Moment hierarchy for the transverse-field Ising ferromagnet on a partly diamond-decorated trellis lattice, J = (−1, −1, −1, −1), h = 2.5

Spins 1/2 with Pauli matrices X, Y, Z sit on the infinite trellis lattice with each bond of one kind replaced by a bonded pair of sites, each joined to both its ends. Its 2D cell has six sites (A1, A2, B1 to B4), and B1(−1,0) is B1 shifted by (−1,0) cells. Each cell's 13 bonds form four symmetry classes:
class 1, J₁ = −1: A1–B1, A1–B1(−1,0), A1–B2, A1–B2(−1,0), A2–B3, A2–B3(−1,0), A2–B4, A2–B4(−1,0) (making one-dimensional strands)
class 2, J₂ = −1: B1–B2, B3–B4 (making dimers)
class 3, J₃ = −1: A1–A2, A1–A2(1,0) (original bonds, making chains)
class 4, J₄ = −1: A1–A2(0,1) (original bonds, making dimers)
H = Σ J ZᵢZⱼ − h Σ Xᵢ counts each bond once, with h = 2.5. Bound the ground-state energy per site, e.

Bounds and proved ranges are rounded outwards (lower ends down, upper ends up). Gaps and percentages come from the printed numbers.

Let z₁, z₂, z₃, z₄ be the means of ⟨ZZ⟩ over each class and x(A), x(B) those of ⟨X⟩ over each letter's sites. Then e = −(4/3)z₁ − (1/3)z₂ − (1/3)z₃ − (1/6)z₄ − (5/6)x(A) − (5/3)x(B). Squares give a first bound. Products are symmetrized, so that anticommuting strings cancel, and a string outside H is bounded by ±1.
Call A1 site 0 and B1, B2, B1(−1,0), B2(−1,0), A2, A2(1,0), A2(0,1) sites 1 to 7, with T₁ = Z₀Z₁+Z₀Z₂+Z₀Z₃+Z₀Z₄, T₂ = Z₀Z₅+Z₀Z₆, T₃ = Z₀Z₇ and T₄ = X₀. For V = −1.4 + 0.1 T₁ + 0.2 T₂ + 0.2 T₃ + T₄,
  0 ≤ V² = 1.96 − 0.28 T₁ − 0.56 T₂ − 0.56 T₃ − 2.8 T₄ + 0.01 T₁² + 0.04 T₁T₂ + 0.04 T₁T₃ + 0.2 T₁T₄ + 0.04 T₂² + 0.08 T₂T₃ + 0.4 T₂T₄ + 0.04 T₃² + 0.4 T₃T₄ + T₄².
On average T₁ = 4z₁, T₂ = 2z₃, T₃ = z₄, T₄ = x(A), T₁² ≤ 12 + 4z₂, T₁T₂ ≤ 8, T₁T₃ ≤ 4, T₁T₄ = 0, T₂² ≤ 4, T₂T₃ ≤ 2, T₂T₄ = 0, T₃² = 1, T₃T₄ = 0 and T₄² = 1, so −1.12 z₁ + 0.04 z₂ − 1.12 z₃ − 0.56 z₄ − 2.8 x(A) ≥ −3.92.
Call B1 site 0 and A1, A1(1,0), B2 sites 1 to 3, with T₁ = Z₀Z₁+Z₀Z₂, T₂ = Z₀Z₃ and T₃ = X₀. For V = −1.3 + 0.4 T₁ + 0.2 T₂ + T₃,
  0 ≤ V² = 1.69 − 1.04 T₁ − 0.52 T₂ − 2.6 T₃ + 0.16 T₁² + 0.16 T₁T₂ + 0.8 T₁T₃ + 0.04 T₂² + 0.4 T₂T₃ + T₃².
On average T₁ = 2z₁, T₂ = z₂, T₃ = x(B), T₁² ≤ 4, T₁T₂ = 2z₁, T₁T₃ = 0, T₂² = 1, T₂T₃ = 0 and T₃² = 1, so −1.76 z₁ − 0.52 z₂ − 2.6 x(B) ≥ −3.37.
Multiplying by 25/84 and 25/44 and adding gives e ≥ −3.08144 + R, with the remainder R = −0.04979 z₂ − 0.1894 x(B) (rounded away from zero). Since z₂ ≤ 1 and x(B) ≤ 1, R ≥ −0.23919. So e ≥ −3.3207.

Any state bounds e from above. These repeat a unit along the given cell vectors, perhaps with commuting or disjoint gates on top, so that interval arithmetic can evaluate them on the infinite lattice.
optimized unit | repeated by | e ≤
six unentangled spins | (1,0) (0,1) | −2.9627
six spins with 13 commuting gates exp(−iθSᶻSᶻ), one a bond, in local axes | (1,0) (0,1) | −2.9786
one 16-site and one 2-site cluster | (3,0) (1,−1) | −2.9769
one 16-site and one 2-site cluster joined by three 4-site gates | (3,0) (1,−1) | −2.9796

The matrix ⟨P†Q⟩ over any list of operators is positive semidefinite in every state. A ground state averaged over symmetries keeps its energy, so entries can be equated under translations and 8 point operations, and many vanish or coincide by spin symmetries and time reversal. Optimizing over the remaining entries, or moments, is a semidefinite program, whose dual certificate is verified in interval arithmetic. Lists are centred on A1 and B1, with 1 included, and reach is the sum of an operator's sites' distances from the centre, in bonds. For example, with A1, B1, A2, A2(0,1) as sites 0 to 3, the matrix's real part includes
P \ Q | Z₀ | Z₁ | Z₂ | Z₃ | iY₀
Z₀ | 1 | z₁ | z₃ | z₄ | x(A)
Z₁ | z₁ | 1 | ⟨Z₁Z₂⟩ | ⟨Z₁Z₃⟩ | 0
Z₂ | z₃ | ⟨Z₁Z₂⟩ | 1 | ⟨Z₂Z₃⟩ | 0
Z₃ | z₄ | ⟨Z₁Z₃⟩ | ⟨Z₂Z₃⟩ | 1 | 0
iY₀ | x(A) | 0 | 0 | 0 | 1

rung | operators added (how many at each centre) | moments | e ≥ | relative gap to −2.9796 | seconds
1 | X, Y, Z to reach 1 (24+12); H's own bond strings to reach 1 (7+3) | 49 | −3.0601 | 2.7% | <0.1
2 | X, Y, Z to reach 3 (147+105); H's own bond strings to reach 4 (36+17) | 585 | −3.0190 | 1.3% | 0.4
3 | other Pauli strings on bonds to reach 2 (72+40) | 1396 | −2.9900 | 0.35% | 2
4 | X, Y, Z to reach 4 (249+198); other Pauli strings on bonds to reach 4 (288+136) | 4215 | −2.9851 | 0.18% | 28

Starting from rung 3's −2.9900, each group of operators is either dropped or extended by one shell, and the extensions' gains were used to choose rung 4:
operators | e ≥ if dropped | next reach (how many) | moments | e ≥ if extended
X, Y, Z | −3.0153 | 4 (249+198) | 2115 | −2.9887
H's own bond strings | −2.9901 | 5 (76+50) | 1783 | −2.9895
other Pauli strings on bonds | −3.0190 | 3 (248+120) | 2995 | −2.9857
Dropping other Pauli strings on bonds costs most, 0.029 or 279% of that rung's gap. Of the extensions that were run, that of other Pauli strings on bonds gains most, 0.0043 or 41% of that rung's gap.

Rung 4 raises the −3.3207 worked out above to −2.9851, with a separate certificate that isn't printed. So −2.9851 ≤ e ≤ −2.9796, which is 0.0169 to 0.0224 below the unentangled state's −2.9627. Quantum Monte Carlo on 864 sites at temperature 1/10 gives an uncertified −2.9801 ± 0.0007. Minimizing and maximizing a mean under rung 3 and e ≤ −2.9796 bounds it too.
symmetry-averaged mean | rung 4, uncertified | best trial state | proved range
z₁ | 0.624 | 0.629 | 0.535 to 0.701
z₂ | 0.520 | 0.524 | 0.413 to 0.619
z₃ | 0.788 | 0.801 | not run
z₄ | 0.785 | 0.799 | not run
x(A) | 0.455 | 0.439 | not run
x(B) | 0.725 | 0.720 | 0.650 to 0.795
ZZ on A1–B3 (2 steps) | 0.601 | not run | 0.488 to 0.692
ZZ on A1–A1(1,0) (2 steps) | 0.785 | not run | 0.662 to 0.875
ZZ on A1–A2(1,1) (3 steps) | 0.779 | not run | 0.624 to 0.871
ZZ on A1–B1(1,0) (3 steps) | 0.599 | not run | not run
ZZ on A1–B3(1,1) (4 steps) | 0.597 | not run | not run

At other values of h, rung 3 and a state with commuting gates, its repeating unit and angles chosen afresh for each row, give these bounds, beside some of the rung's uncertified means:
h | e ≥ | e ≤ | relative gap | x(A) | x(B) | ZZ on A1–B3
1 | −2.3012 | −2.3008 | 0.017% | 0.15 | 0.33 | 0.93
1.5 | −2.4682 | −2.4663 | 0.077% | 0.24 | 0.48 | 0.85
2 | −2.6991 | −2.6936 | 0.20% | 0.35 | 0.61 | 0.74
3 | −3.3361 | −3.3172 | 0.57% | 0.60 | 0.82 | 0.45
3.5 | −3.7331 | −3.7068 | 0.71% | 0.74 | 0.89 | 0.28
4.5 | −4.6448 | −4.6291 | 0.34% | 0.93 | 0.97 | 0.07